Ground-state bootstrap of three planar rotors with antiferromagnetic coupling

The angles φⱼ have period 2π, and nⱼ = −i ∂/∂φⱼ has no cut-off. H = n₁² + n₂² + 0.5n₃² + V, with
  V = 4 cos 2φ₁ + 4 cos(φ₁ − φ₃) + 4 cos(φ₁ − φ₂) + 4 cos 2φ₂ + 4 cos 2φ₃.
Bound the ground energy E₀ on both sides.

Bounds are rounded outwards (lower ones down, upper ones up). Gaps and growth factors come from the printed numbers.

The ground state is invariant under (φ₁, φ₂, φ₃) → (−φ₁, −φ₂, −φ₃) and (φ₁, φ₂, φ₃) → (φ₁ + π, φ₂ + π, φ₃ + π). For an angle θ, write i[H, θ] = 2κm with [θ, m] = i, and V′ = i[m, V]. The stationarity of m sin tθ is the recursion 2κt⟨m cos tθ m⟩ = ⟨V′ sin tθ⟩ − ½κt³⟨cos tθ⟩. For instance, at t = 1:
  θ = 2φ₁: κ = 4, m = 0.5n₁, V′ = −4 sin 2φ₁ − 2 sin(φ₁ − φ₃) − 2 sin(φ₁ − φ₂)
    ⟨m cos θ m⟩ = −0.25 − 0.25⟨cos 2φ₁⟩ − 0.125⟨cos(φ₁ + φ₂)⟩ − 0.125⟨cos(φ₁ + φ₃)⟩ + 0.25⟨cos 4φ₁⟩ + 0.125⟨cos(3φ₁ − φ₃)⟩ + 0.125⟨cos(3φ₁ − φ₂)⟩
  θ = φ₁ − φ₃: κ = 1.5, m = (2n₁ − n₃)/3, V′ = (−16 sin 2φ₁ − 12 sin(φ₁ − φ₃) − 8 sin(φ₁ − φ₂) + 8 sin 2φ₃)/3
    ⟨m cos θ m⟩ = (−24 − 48⟨cos(φ₁ + φ₃)⟩ − 9⟨cos(φ₁ − φ₃)⟩ − 16⟨cos(φ₂ − φ₃)⟩ + 32⟨cos(3φ₁ − φ₃)⟩ + 24⟨cos(2φ₁ − 2φ₃)⟩ + 16⟨cos(2φ₁ − φ₂ − φ₃)⟩ + 16⟨cos(φ₁ − 3φ₃)⟩)/36
  θ = φ₁ − φ₂: κ = 2, m = 0.5n₁ − 0.5n₂, V′ = −4 sin 2φ₁ − 2 sin(φ₁ − φ₃) − 4 sin(φ₁ − φ₂) + 4 sin 2φ₂
    ⟨m cos θ m⟩ = −0.5 − ⟨cos(φ₁ + φ₂)⟩ − 0.25⟨cos(φ₁ − φ₂)⟩ − 0.25⟨cos(φ₂ − φ₃)⟩ + 0.5⟨cos(3φ₁ − φ₂)⟩ + 0.25⟨cos(2φ₁ − φ₂ − φ₃)⟩ + 0.5⟨cos(2φ₁ − 2φ₂)⟩ + 0.5⟨cos(φ₁ − 3φ₂)⟩

For a real periodic F, H is the local energy ε = (H exp F)/exp F plus a positive form in the operators ∂ⱼ − ∂ⱼF. Take
  F = −0.6 cos 2φ₁ − 0.4 cos(φ₁ − φ₃) − 0.3 cos(φ₁ − φ₂) − 0.6 cos 2φ₂ − cos 2φ₃
  ∂₁F = 1.2 sin 2φ₁ + 0.4 sin(φ₁ − φ₃) + 0.3 sin(φ₁ − φ₂)
  ∂₂F = −0.3 sin(φ₁ − φ₂) + 1.2 sin 2φ₂
  ∂₃F = −0.4 sin(φ₁ − φ₃) + 2 sin 2φ₃
  ε = −2.65 + 1.6 cos 2φ₁ − 0.72 cos(φ₁ + φ₂) − 0.88 cos(φ₁ + φ₃) + 3.4 cos(φ₁ − φ₃) + 3.4 cos(φ₁ − φ₂) + 1.6 cos 2φ₂ − 0.12 cos(φ₂ − φ₃) + 2 cos 2φ₃ + 0.72 cos 4φ₁ + 0.48 cos(3φ₁ − φ₃) + 0.36 cos(3φ₁ − φ₂) + 0.12 cos(2φ₁ − 2φ₃) + 0.12 cos(2φ₁ − φ₂ − φ₃) + 0.09 cos(2φ₁ − 2φ₂) + 0.4 cos(φ₁ − 3φ₃) + 0.36 cos(φ₁ − 3φ₂) + 0.72 cos 4φ₂ + cos 4φ₃
A sum of squares proves ε ≥ −13.1, so E₀ ≥ −13.1.

At level L, an operator O combines products of up to L of V's exponentials, and of up to L − 1 with one nⱼ. Every state has ⟨O†O⟩ ≥ 0, and the ground state is stationary and has ⟨O†[H, O]⟩ ≥ 0 too. The least and greatest ⟨H⟩ that they allow bound E₀, by exactly checked semidefinite duals. The gap is from the lower bound to the best trial energy, relative to the zero-point energy, E₀ − min V ≈ 8.22.

L | operators | lower, from ⟨O†O⟩ alone | lower | upper | gap | seconds
1 | 14 | −12.37 | −12.29 | none | 0.062 | 0.1
2 | 86 | −11.7859 | −11.7806 | −1.70 | 4.3×10⁻⁴ | 31

Trial states give E₀ ≤ −11.718 (a product state) and E₀ ≤ −11.7771 (all |nⱼ| ≤ 9). With constraints left out at level 2:

restriction | lower | distance from the best trial energy grows by
⟨O†[H, O]⟩ ≥ 0 only at level 1, stationarity kept | −11.7852 | ×2.3
no new operator uses 2φ₁ | −11.7837 | ×1.9
no new operator uses φ₁ − φ₂ | −11.798 | ×6.0

The constraints bound other means too. The last two columns are uncertified.

mean of | certified at level 2, with ⟨H⟩ ≤ the trial energy | an optimum of ⟨O†O⟩ ≥ 0 at level 1 | product state
cos(φ₁ − φ₂) | [−0.8506, −0.8484] | −0.85 | −0.84
cos(φ₁ − φ₃) | [−0.8743, −0.8726] | −0.87 | −0.86
cos 2φ₁ | [−0.7116, −0.7102] | −0.70 | −0.72
cos 2φ₂ | [−0.6843, −0.6821] | −0.70 | −0.69

Second-order perturbation theory gives −17.33, which is provably too low. The harmonic approximation min V + ½Σω, with min V ≈ −20 and ω ≈ 4.33, 5.96, 7.32, gives −11.195, which is provably too high.